Raising a lower bound with many small moment matrices: the out-of-plane π and unpaired electrons of the radical C=N[NH]

The radical CH₃N₂ (SMILES C=N[NH], with its heavy atoms numbered from the left). Bond lengths in Å: C–N2 1.26; N2–N3 1.25. We keep 3 electrons in 3 localized ROHF/6-31G orbitals of the doublet, and freeze the other 20. Filled in the mean field: 1 = π(C–N2). Half filled: 2 = π*(N2–N3). Empty: 3 = π*(C–N2).

Let a_p and b_p remove an up and a down electron from orbital p, and E_pq = a_p†a_q + b_p†b_q. Then H = Σ h_pq E_pq + ½ Σ (pq|rs) (E_pq E_rs − δ_qr E_ps) is defined by these rounded integrals, with h_pq = h_qp and (pq|rs) = (qp|rs) = (rs|pq). Any others are set to zero. That can drop small repulsion integrals, apart from their mean field, which we add to h. With that and the rounding, this H is only a model of the active space. Energies are in millihartree.
h11 = −1322, h22 = −1050, h33 = −940, h12 = 29, h13 = 122, h23 = −14
(11|11) = 489, (11|22) = 345, (11|33) = 490, (22|22) = 521, (22|33) = 365, (33|33) = 513
(12|12) = 29, (13|13) = 142, (23|23) = 34
(11|12) = 23, (11|13) = −58, (11|23) = 19, (22|12) = −52, (22|13) = −53, (22|23) = −59, (33|12) = 22, (33|13) = −48, (33|23) = 18
(12|13) = 25, (12|23) = 21, (13|23) = 28

E₀ is the lowest energy of this finite-basis H for 3 electrons with total spin 1/2. ⟨H⟩ is linear in the moments γ_pq = ⟨E_pq⟩ and Γ(pq|rs) = ⟨E_pq E_rs⟩ − δ_qr γ_ps, the spin-free one- and two-electron reduced density matrices (RDMs). As H is real, we can take the state to be real, with γ_pq = γ_qp and Γ(pq|rs) = Γ(rs|pq) = Γ(qp|sr). Minimizing ⟨H⟩ over all values of the moments that meet a chosen set of necessary conditions is a semidefinite program, and gives a lower bound (the variational 2-RDM method, or bootstrap).

Our operators are the excitations E_pq, the triplet excitations M_pq = √6 b_p†a_q, the singlet pairs S_pq = b_q a_p + b_p a_q, the triplet pairs T_pq = √6 a_q a_p, the hole pairs S† and T†, and c_p = √2 a_p and c†. The square roots only clear fractions. Averaging a state over all directions of its spin leaves γ and Γ unchanged, so we always do so, for trial states too. Then γ and Γ determine the averages of our operators' products. Normal ordering gives
⟨E_pq†E_rs⟩ = δ_pr γ_qs + Γ(qp|rs)
⟨M_pq†M_rs⟩ = 3δ_pr γ_qs − Γ(qp|rs) − 2Γ(qs|rp)
⟨S_pq†S_rs⟩ = Γ(pr|qs) + Γ(ps|qr)
⟨T_pq†T_rs⟩ = Γ(pr|qs) − Γ(ps|qr)
For holes, add 2δ_pq w_rs + 2δ_rs w_pq − δ_ps w_rq − δ_rq w_ps to each Γ(pq|rs), where w = δ − γ.

The N-representability conditions that we impose are:
- Sum rules, two for the number of electrons and one for the total spin: R = Σ γ_pp − 3, R_pq = Σ_r Γ(pq|rr) − 2γ_pq and V = Σ Γ(pq|qp) are zero.
- Box bounds: 0 ≤ γ_pp ≤ 2, 0 ≤ Γ(pp|qq) ≤ 4, and any other γ is within ±1 and Γ within ±2.
- ⟨A†A⟩ ≥ 0 for each single operator A above.
- The square O†O has ⟨O†O⟩ ≥ 0 for every real combination O of the operators in a chosen basis, so that their moment matrix ⟨A†B⟩ is positive semidefinite. It has a block for each type of operator, and the constant 1 counts as type E. Complete blocks give the P (S, T), Q (S†, T†) and G (E, M) conditions.

This H is small enough to diagonalize, so we do that first. To make a trial state, we take the main kets of the exact lowest state, and optimize and round their amplitudes. This trial state, which we don't normalize, gives an upper bound. In its kets, pq creates the singlet pair a_p†b_q† + a_q†b_p†, pp creates a_p†b_p†, and a lone p creates a_p†.
ψ = 200|11 2⟩ − 35|33 2⟩ − 13|12 3⟩ + 10|33 1⟩ + 9|22 3⟩ − 6|13 2⟩
Its energy is U ≈ −2573.194, and its correlation energy, counted from its first ket, is 29. The orbitals hold 1.93, 1.00 and 0.07 electrons. By the gap we mean U minus the lower bound, and by a gain or loss a rise or fall of the lower bound. We also solve with complete blocks beforehand, and use that bound and E₀ to judge our progress and decide when to stop.

We start with an empty basis. The bound is then −4420.

Small matrices are cheaper than large ones, so instead of enlarging that basis we now choose small sets of operators of one type, and require each set's own moment matrix to be positive semidefinite. Sets may overlap. A step can start a new set, extend one, or merge two, and its cost is the number of new entries below the diagonal. At each step we look for moves that would rule out the current minimizer, and shortlist them by cheap estimates that use ψ. We try each candidate by solving again, and keep the one that gains most for its cost. Those that we show or work through are picked afterwards: the best of each sort of move, and a random sample of the others. Choices are made before rounding, and ties or very near ties are broken arbitrarily. Gains, losses and computed bounds follow from the rounded gaps, so a very small gain or loss shows as zero. Moments, matrix entries, weights and other diagnostics are each rounded from unrounded values, so they can disagree in the last digits, or show as zero when small. Numbers are computed in floating point unless they are called proved. Proved bounds are rounded outwards, and the windows between them come from the printed numbers, as do percentages. By the minimizer we mean the optimal moments, taken near their analytic centre if they aren't unique.

Steps 1 to 5, showing only what we keep:
step | gap | choice | cost | gain
1 | 1847 | start {S12†, S22†} | 1 | 442
2 | 1405 | start {S22, S23} | 1 | 308
3 | 1097 | start {M13, M31} | 1 | 257
4 | 840 | start {E12, E13} | 1 | 139
5 | 701 | start {E13, E23} | 1 | 109

The dual solution is a certificate: it writes ⟨H⟩ as the bound plus nonnegative terms, such as weighted squares. A term's slack is its value in ψ, so the slacks add up to the gap and show where the bound, or ψ, falls short. In a tight certificate, an operator's square can therefore have a large weight only if the operator nearly annihilates ψ. A certificate's split into squares isn't unique, so squares that we quote in different places can come from different splits.

Step 6. The gap is 592. We try 25 candidates, and show 8.
Slack in each block or other part of the certificate, leaving out any that rounds to zero: box bounds 578, E 8, M 5, S 1.
The off-diagonal moments that lower the minimizer's energy most, relative to ψ, are γ13 = −1 (0.00 in ψ; coefficient 244 in ⟨H⟩, counting every term with this moment), Γ(11|13) = 2 (0.00 in ψ; coefficient −116 in ⟨H⟩), Γ(13|23) = −2 (−0.05 in ψ; coefficient 56 in ⟨H⟩) and Γ(12|13) = −2 (−0.04 in ψ; coefficient 50 in ⟨H⟩).
candidate | a violated O | ⟨O†O⟩ | in ψ | cost | gain
merge {E12, E13} and {E13, E23} | E12 + E23 | −3.8 | 0.08 | 1 | 83
add E21 to {E13, E23} | E23 + 0.9 E21 | −4.5 | 0.64 | 2 | 188
start {E13, E21} | E13 + 0.8 E21 | −2.5 | 0.62 | 1 | 85
start {M11, M12} | M11 − M12 | −12 | 0.2 | 1 | 4
start {M13, M21} | M13 − 0.8 M21 | −7.6 | 1.8 | 1 | 83
start {M23, M31} | M23 − 0.7 M31 | −5.4 | 2.7 | 1 | 85
start {S12, S33} | S33 + 0.9 S12 | −6.1 | 0.74 | 1 | 96
start {S12†, S33†} | S12† + 0.6 S33† | −3.3 | 1.3 | 1 | 85
We start {S12, S33}.

Step 7. The gap is 496. We try 25 candidates, and show 6.
candidate | a violated O | ⟨O†O⟩ | in ψ | cost | gain
merge {E12, E13} and {E13, E23} | E12 + E23 | −3.6 | 0.08 | 1 | 86
add E21 to {E13, E23} | E23 + 0.9 E21 | −4.4 | 0.64 | 2 | 187
start {E13, E21} | E13 + 0.8 E21 | −2.5 | 0.62 | 1 | 84
start {M11, M13} | M11 + M13 | −17 | 0.2 | 1 | 28
start {M23, M33} | M23 + M33 | −12 | 0.1 | 1 | 4
start {S11†, S23†} | S11† + 0.9 S23† | −6.5 | 0.75 | 1 | 92
We add E21 to {E13, E23}.

Step 8. The gap is 309. We try 23 candidates, and show 8.
Slack by part: box bounds 270, single operators 2, E 18, M 9, S 9, S† 1.
Terms with most slack, taking at most one from each block: 42(2 + Γ(12|32)) has 84; 34(2 + Γ(23|23)) has 68; 29(2 + Γ(12|12)) has 58.
The minimizer has Γ(12|32) = −2 (0.00 in ψ; coefficient 42 in ⟨H⟩), γ11 = 1.80, γ22 = 1, γ33 = 0.20, Γ(11|33) = 0.12, Γ(13|31) = −0.12 and Γ(22|22) = 0.05. For O = S13† + S22†,
⟨O†O⟩ = [2 − γ11 − γ33 + Γ(11|33) + Γ(13|31)] + [4 − 4γ22 + 2Γ(22|22)] + 4Γ(12|32) = 0.00 + 0.10 − 8.00 = −7.90, against less than 0.01 in ψ.
candidate | a violated O | ⟨O†O⟩ | in ψ | cost | gain
merge {E12, E13} and {E13, E21, E23} | E12 + 0.8 E23 + 0.6 E21 | −5.4 | 0.31 | 2 | 145
add S13† to {S12†, S22†} | S13† + S22† | −7.9 | <0.01 | 2 | 89
start {E12, E21} | E12 + 0.8 E21 | −2.4 | 0.67 | 1 | 42
start {E12, E23} | E12 + E23 | −3.6 | 0.08 | 1 | 74
start {E21, E32} | E21 + E32 | −2.0 | 1.9 | 1 | 42
start {E23, E32} | E23 + 0.8 E32 | −2.3 | 0.66 | 1 | 49
start {M23, M32} | M23 − 0.8 M32 | −7.4 | 2.0 | 1 | 54
start {S13†, S22†} | S13† + S22† | −7.9 | <0.01 | 1 | 84
We start {S13†, S22†}.

Step 9. The gap is 224.7. We try 22 candidates, and show 7.
The minimizer has γ23 = 1 (0.01 in ψ; coefficient −28 in ⟨H⟩), Γ(12|31) = −1.12 (0.00 in ψ; coefficient 50 in ⟨H⟩), γ22 = 1.00, γ33 = 0.20, Γ(11|22) = 1.88, Γ(11|23) = −0.05, Γ(11|33) = 0.12, Γ(12|21) = −0.81 and Γ(13|31) = −0.12. For O = M12 − M13,
⟨O†O⟩ = [3γ22 − 2Γ(11|22) − Γ(12|21)] + [3γ33 − 2Γ(11|33) − Γ(13|31)] − 2[3γ23 − 2Γ(11|23) − Γ(12|31)] = 0.05 + 0.48 − 8.44 = −7.91, against 0.25 in ψ.
candidate | a violated O | ⟨O†O⟩ | in ψ | cost | gain
add S22 to {S12, S33} | S22 + S33 | −7.5 | 0.13 | 2 | 64.2
add S33† to {S13†, S22†} | S13† + 0.7 S33† | −6.6 | 1.9 | 2 | 84.8
start {M12, M13} | M12 − M13 | −7.9 | 0.25 | 1 | 4.1
start {S11, S13} | S13 − 0.7 S11 | −4.0 | 1.9 | 1 | 28.3
start {S13, S33} | S13 + S33 | −7.6 | 0.13 | 1 | 19.7
start {S22, S33} | S22 + S33 | −7.5 | 0.13 | 1 | 64.2
start {S13†, S33†} | S13† + 0.7 S33† | −6.6 | 1.9 | 1 | 29.7
We start {S22, S33}.

Step 10. The gap is 160.5. We try 22 candidates, and show 7.
Terms with most slack: 29(2 + Γ(12|12)) has 58; 12(2 − Γ(11|13)) has 25; 7.7(2 + Γ(13|33)) has 15.
The minimizer has Γ(12|12) = −2 (0.00 in ψ; coefficient 29 in ⟨H⟩), γ11 = 1.78, γ22 = 1.00 and Γ(12|21) = −0.80. For O = E12 + 0.8 E21,
⟨O†O⟩ = [γ22 + Γ(12|21)] + 0.64[γ11 + Γ(12|21)] + 1.6Γ(12|12) = 0.20 + 0.63 − 3.20 = −2.37, against 0.67 in ψ.
candidate | a violated O | ⟨O†O⟩ | in ψ | cost | gain
merge {E12, E13} and {E13, E21, E23} | E12 + 0.9 E21 + 0.2 E23 | −2.8 | 0.79 | 2 | 61.3
add E21 to {E12, E13} | E12 + 0.8 E21 | −2.4 | 0.67 | 2 | 50.9
add S11† to {S13†, S22†} | S11† + S22† | −7.9 | 0.13 | 2 | 77.5
start {M13, M33} | M13 − M33 | −11 | 0.2 | 1 | 19.8
start {S11, S22} | S22 + 0.7 S11 | −3.9 | 1.9 | 1 | 47.0
start {S11†, S22†} | S11† + S22† | −7.9 | 0.13 | 1 | 57.6
start {S13†, S33†} | S13† + 0.7 S33† | −6.7 | 1.9 | 1 | 29.6
We start {S11†, S22†}.

Step 11. The gap is 102.9. We try 23 candidates, and show 9.
Slack by part: box bounds 60, E 18, M 11, S 11, S† 3.
Terms with most slack: 12(2 − Γ(11|13)) has 25; 7.7(2 + Γ(13|33)) has 15; the square of E13 + 0.82 E23 + 0.69 E21 with weight 36 has 14.
The minimizer has Γ(11|13) = 2 (0.00 in ψ; coefficient −116 in ⟨H⟩), γ11 = 1.78, Γ(11|11) = 1.56, Γ(11|33) = 0.14 and Γ(13|31) = −0.14. For O = M11 + 0.7 M31,
⟨O†O⟩ = [3γ11 − 3Γ(11|11)] + 0.49[3γ11 − 2Γ(11|33) − Γ(13|31)] − 4.2Γ(11|13) = 0.66 + 2.55 − 8.40 = −5.19, against 2.8 in ψ.
candidate | a violated O | ⟨O†O⟩ | in ψ | cost | gain
merge {S13†, S22†} and {S11†, S22†} | S11† − S13† | −4.0 | 0.12 | 1 | 19.9
add S13 to {S22, S33} | S13 + 0.9 S33 | −6.8 | 0.10 | 2 | 20.1
add S33† to {S13†, S22†} | S13† + 0.7 S33† | −6.7 | 1.9 | 2 | 29.9
start {E13, E22} | E13 − 0.8 E22 | −2.4 | 0.70 | 1 | 8.5
start {M11, M12} | M11 − M12 | −12 | 0.2 | 1 | 4.0
start {M11, M31} | M11 + 0.7 M31 | −5.2 | 2.8 | 1 | 20.6
start {M13, M33} | M13 − M33 | −11 | 0.2 | 1 | 19.7
start {M31, M33} | M33 − 0.8 M31 | −11 | 3.7 | 1 | 28.1
start {S13†, S33†} | S13† + 0.7 S33† | −6.7 | 1.9 | 1 | 29.6
We start {S13†, S33†}.

Step 12. The gap is 73.3. We try 20 candidates, and show 5.
Slack by part: box bounds 30, E 18, M 11, S 11, S† 3.
Terms with most slack: 10(2 − Γ(11|13)) has 20; the square of E13 + 0.82 E23 + 0.7 E21 with weight 36 has 15.
The minimizer has Γ(11|12) = −1.55 (0.00 in ψ; coefficient 46 in ⟨H⟩), γ12 = 0.55 (−0.01 in ψ; coefficient 58 in ⟨H⟩), γ11 = 1.77, γ22 = 1.00, Γ(11|11) = 1.56, Γ(11|22) = 1.85 and Γ(12|21) = −0.80. For O = M11 − M12,
⟨O†O⟩ = [3γ11 − 3Γ(11|11)] + [3γ22 − 2Γ(11|22) − Γ(12|21)] − 2[3γ12 − 3Γ(11|12)] = 0.63 + 0.10 − 12.60 = −11.87, against 0.2 in ψ.
candidate | a violated O | ⟨O†O⟩ | in ψ | cost | gain
merge {S12†, S22†} and {S13†, S22†} | S13† + 0.9 S12† | −3.7 | 0.02 | 1 | 4.4
add S23 to {S12, S33} | S23 − S33 | −7.5 | 0.12 | 2 | 24.4
start {M11, M12} | M11 − M12 | −12 | 0.2 | 1 | 4.0
start {S12, S23} | S23 + 0.8 S12 | −3.1 | 0.49 | 1 | 20.6
start {T12†, T13†} | T12† + T13† | −3.3 | 0.05 | 1 | 3.2
We start {S12, S23}.

Step 13. The gap is 52.7. We try 18 candidates, and show 7.
The minimizer has Γ(12|31) = −1.12 (0.00 in ψ; coefficient 50 in ⟨H⟩) and γ23 = 1 (0.01 in ψ; coefficient −28 in ⟨H⟩). For A = S12† and B = S13†,
⟨A†A⟩ = 2 − γ11 − γ22 + Γ(11|22) + Γ(12|21) = 0.23
⟨A†B⟩ = −γ23 + Γ(11|23) + Γ(12|31) = −2.20, ⟨B†B⟩ = 2 − γ11 − γ33 + Γ(11|33) + Γ(13|31) = 0.01
So O = A + B has ⟨O†O⟩ = −4.2, against 0.03 in ψ.
candidate | a violated O | ⟨O†O⟩ | in ψ | cost | gain
merge {S22, S23} and {S22, S33} | S23 − S33 | −7.4 | 0.12 | 1 | 4.3
merge {S12†, S22†} and {S13†, S22†} | S12† + S13† | −4.2 | 0.03 | 1 | 4.4
add S13† to {S12†, S22†} | S12† + S13† | −4.2 | 0.03 | 2 | 4.4
add S12† to {S13†, S33†} | S12† + S13† | −4.2 | 0.03 | 2 | 4.6
start {E32, E33} | E33 − 0.9 E32 | −4.1 | 0.88 | 1 | 4.6
start {S23, S33} | S23 − S33 | −7.4 | 0.12 | 1 | 3.8
start {T12†, T13†} | T12† + T13† | −3.2 | 0.05 | 1 | 3.3
We start {E32, E33}.

Step 14. The gap is 48.1. We try 20 candidates, and show 7.
The minimizer has Γ(11|11) = 1.54 (1.92 in ψ), Γ(13|13) = −0.56 (−0.34 in ψ; coefficient 142 in ⟨H⟩), γ11 = 1.76, γ33 = 0.23 and Γ(33|33) = 0.23. For O = S11† + 0.3 S33†,
⟨O†O⟩ = [4 − 4γ11 + 2Γ(11|11)] + 0.09[4 − 4γ33 + 2Γ(33|33)] + 1.2Γ(13|13) = 0.04 + 0.32 − 0.67 = −0.31, against 0.068 in ψ.
candidate | a violated O | ⟨O†O⟩ | in ψ | cost | gain
merge {S12†, S22†} and {S11†, S22†} | S11† + S12† | −8.1 | 0.22 | 1 | 4.1
add M23 to {M13, M31} | M13 + M23 | −7.2 | 0.37 | 2 | 4.4
add S33† to {S11†, S22†} | S11† + 0.3 S33† | −0.31 | 0.068 | 2 | 7.5
start {S13, S23} | S13 − S23 | −4.0 | 0.06 | 1 | 4.2
start {S11†, S12†} | S11† + S12† | −8.1 | 0.22 | 1 | 4.1
start {S11†, S33†} | S11† + 0.3 S33† | −0.31 | 0.068 | 1 | 4.8
start {T13, T23} | T23 − 0.9 T13 | −3.2 | 0.17 | 1 | 3.6
We start {S11†, S33†}.

Step 15. The gap is 43.3. We try 20 candidates, and show 6.
Slack by part: box bounds 4.0, single operators 0.1, E 16.6, M 7.8, S 11.0, S† 3.8.
Terms with most slack: the square of E13 + 0.64 E23 + 0.57 E21 with weight 44 has 13; the square of S33 + 0.56 S12 with weight 25 has 8; the square of M13 − 0.31 M31 with weight 63 has 8.
The minimizer has Γ(12|31) = −0.29 (0.00 in ψ; coefficient 50 in ⟨H⟩), Γ(12|13) = −0.36 (−0.04 in ψ; coefficient 50 in ⟨H⟩), Γ(13|13) = −0.55 (−0.34 in ψ; coefficient 142 in ⟨H⟩), γ11 = 1.81, γ22 = 1.01, γ23 = 0.15, γ33 = 0.18, Γ(12|21) = −0.86 and Γ(13|31) = −0.05. For O = E13 + 0.8 E12 + 0.4 E31,
⟨O†O⟩ = [γ33 + Γ(13|31)] + 0.64[γ22 + Γ(12|21)] + 0.16[γ11 + Γ(13|31)] + 1.6[γ23 + Γ(12|31)] + 0.8Γ(13|13) + 0.64Γ(12|13) = 0.13 + 0.10 + 0.28 − 0.22 − 0.44 − 0.23 = −0.38, against 0.12 in ψ.
candidate | a violated O | ⟨O†O⟩ | in ψ | cost | gain
merge {S12†, S22†} and {S11†, S22†} | S11† + S12† | −7.8 | 0.22 | 1 | 3.9
add E31 to {E12, E13} | E13 + 0.8 E12 + 0.4 E31 | −0.38 | 0.12 | 2 | 10.4
start {E21, E33} | E33 − 0.9 E21 | −2.5 | 1.0 | 1 | 2.8
start {M13, M23} | M13 + M23 | −7.4 | 0.37 | 1 | 3.7
start {M21, M33} | M33 + 0.6 M21 | −1.6 | 1.1 | 1 | 3.1
start {S13, S23} | S13 − S23 | −4.1 | 0.06 | 1 | 4.2
We add E31 to {E12, E13}.

Step 16. The gap is 32.9. We try 20 candidates, and show 7.
candidate | a violated O | ⟨O†O⟩ | in ψ | cost | gain
merge {S12†, S22†} and {S11†, S22†} | S11† + S12† | −7.8 | 0.22 | 1 | 4.0
add E33 to {E12, E13, E31} | E12 − E33 | −3.7 | 0.22 | 3 | 4.0
add S13 to {S22, S23} | S13 − S23 | −4.0 | 0.06 | 2 | 4.2
add S12† to {S11†, S22†} | S11† + S12† | −7.8 | 0.22 | 2 | 4.0
add S12† to {S11†, S33†} | S11† + S12† | −7.8 | 0.22 | 2 | 4.9
start {M12, M33} | M33 + 0.9 M12 | −3.5 | 0.10 | 1 | 4.1
start {M21, M33} | M33 + 0.5 M21 | −1.4 | 0.74 | 1 | 4.0
We start {M12, M33}.

Step 17. The gap is 28.75. We try 25 candidates, and show 7.
Terms with most slack: the square of S33 + 0.53 S12 with weight 27 has 8; the square of E13 + 0.95 E23 + 0.53 E21 with weight 32 has 8; the square of E13 + 0.32 E12 + 0.3 E31 with weight 96 has 3.6.
The minimizer has γ23 = 0.14 (0.01 in ψ; coefficient −28 in ⟨H⟩), Γ(11|23) = −0.10 (0.00 in ψ; coefficient 38 in ⟨H⟩), γ22 = 1.01, γ33 = 0.12, Γ(11|22) = 1.87, Γ(11|33) = 0.01, Γ(12|21) = −0.97, Γ(12|31) = −0.08 and Γ(13|31) = −0.01. For O = M12 − 0.9 M13,
⟨O†O⟩ = [3γ22 − 2Γ(11|22) − Γ(12|21)] + 0.81[3γ33 − 2Γ(11|33) − Γ(13|31)] − 1.8[3γ23 − 2Γ(11|23) − Γ(12|31)] = 0.26 + 0.28 − 1.26 = −0.72, against 0.22 in ψ.
candidate | a violated O | ⟨O†O⟩ | in ψ | cost | gain
merge {S13†, S22†} and {S13†, S33†} | S13† + 0.7 S22† + 0.1 S33† | −0.032 | 0.037 | 1 | 0.60
merge {S11†, S22†} and {S11†, S33†} | S11† + 0.9 S22† + 0.3 S33† | −0.20 | 0.076 | 1 | 1.43
add M31 to {M12, M33} | M33 + 0.3 M12 − 0.1 M31 | −0.053 | 0.078 | 2 | 0.53
add S33† to {S12†, S22†} | S12† + 0.1 S33† | −0.035 | 0.061 | 2 | 2.16
start {M12, M13} | M12 − 0.9 M13 | −0.72 | 0.22 | 1 | 0.00
start {S23, S33} | S23 − 0.9 S33 | −1.0 | 0.10 | 1 | 0.00
start {S12†, S33†} | S12† + 0.1 S33† | −0.035 | 0.061 | 1 | 0.77
We merge {S11†, S22†} and {S11†, S33†}.

Steps 18 to 23, showing only what we keep:
step | gap | choice | cost | gain
18 | 27.32 | add E31 to {E13, E21, E23} | 3 | 2.81
19 | 24.51 | start {T12, T13} | 1 | 5.87
20 | 18.64 | start {S12†, S33†} | 1 | 1.24
21 | 17.40 | merge {S12†, S22†} and {S12†, S33†} | 1 | 0.83
22 | 16.57 | add S11 to {S22, S33} | 2 | 2.22
23 | 14.35 | merge {E12, E13, E31} and {E13, E21, E23, E31} | 2 | 0.91

We stop here to keep the program small. We end with 13 sets and 28 entries, for which the bound is −2586.63 and the gap is 13.44:
set | loss if removed
E32, E33 | 1.20
E12, E13, E21, E23, E31 | 372
M13, M31 | 0.00
M12, M33 | 4.11
S22, S23 | 305
S12, S33 | 0.00
S12, S23 | 18.8
S11, S22, S33 | 9.36
S13†, S22† | 0.01
S13†, S33† | 43.4
S11†, S22†, S33† | 4.55
S12†, S22†, S33† | 338
T12, T13 | 6.77
Merging all the sets of each type would take 48 entries and leave a gap of 4.83.

Completing every block, which gives all of P, Q and G, would leave a gap of 0.699. Adding the T1 and T2 conditions as well, ⟨O†O + OO†⟩ ≥ 0 for every cubic O, would leave 0.050.

For a proof in whole numbers, we take the conditions that we chose, and leave out operators or split blocks wherever that loses little. We then search for whole numbers near their sum-of-squares certificate for 10⟨H⟩, by lattice reduction and simulated annealing, having found nothing good enough for 2⟨H⟩ or 4⟨H⟩. Each Gram matrix Z below is given by its lower triangle. It is positive semidefinite, since in Gaussian elimination no pivot is negative, and a zero pivot has only zeros beside it, and so Σ Z_AB ⟨A†B⟩ ≥ 0.

E33: 8
E32: 4 2
Pivots: 8, 0

E13: 1418
E23: 300 571
E12: 208 210 92
E31: 320 130 68 80
E21: 182 160 67 56 53
Pivots: 1418, 508, 7.2, 0.07, 0.49

M33: 23
M12: 10 5
Pivots: 23, 0.65

S22: 522
S23: −383 283
Pivots: 522, 2.0

S23: 180
S12: 50 14
Pivots: 180, 0.11

S33: 369
S22: 113 50
S11: 74 23 15
Pivots: 369, 15, 0.15

S13†: 836
S33†: 50 3
Pivots: 836, 0.010

S11†: 586
S22†: 16 89
S33†: 121 3 25
Pivots: 586, 89, 0.01

S12†: 833
S22†: −375 305
S33†: 75 −31 7
Pivots: 833, 136, 0.19

T13: 218
T12: 14 1
Pivots: 218, 0.10

Sum rules: −6158 R + 1591 R11 + 460 R12 − 1160 R13 + 1021 R22 + 352 R23 + 2166 R33 − 348 V
Subtract the averages of all these from 10⟨H⟩. For example, these coefficients of 10⟨H⟩ split as follows:
γ13: 2440 = 320 (E) − 200 (S†) + 2320 (sum rules)
Γ(12|13): 500 = 500 (E)
Γ(12|21): 290 = 145 (E) − 5 (M) + 14 (S) + 833 (S†) − 1 (T) − 696 (sum rules)
Γ(12|23): 420 = 320 (E) + 100 (S)
Γ(12|33): 440 = −20 (M) + 460 (sum rules)
Γ(13|13): 1420 = 640 (E) + 296 (S) + 484 (S†)
Γ(13|23): 560 = 260 (E) + 300 (S†)
Γ(13|31): 1420 = 1498 (E) + 836 (S†) − 218 (T) − 696 (sum rules)
Γ(23|32): 340 = 573 (E) + 463 (S) − 696 (sum rules)
The remainder is −25872 + 89Γ(11|33), which by the box bounds is at least −25872.
So E₀ ≥ −25872/10. The computed bound was −2586.63, so this shorter proof gives up 0.57.

With the trial state, we have proved −2587.20 ≤ E₀ ≤ −2573.19, a window of 14.01, or 48% of ψ's correlation energy. Our earlier diagonalization gave E₀ ≈ −2573.24, so the lower bound is off by 13.96 and the upper by 0.05.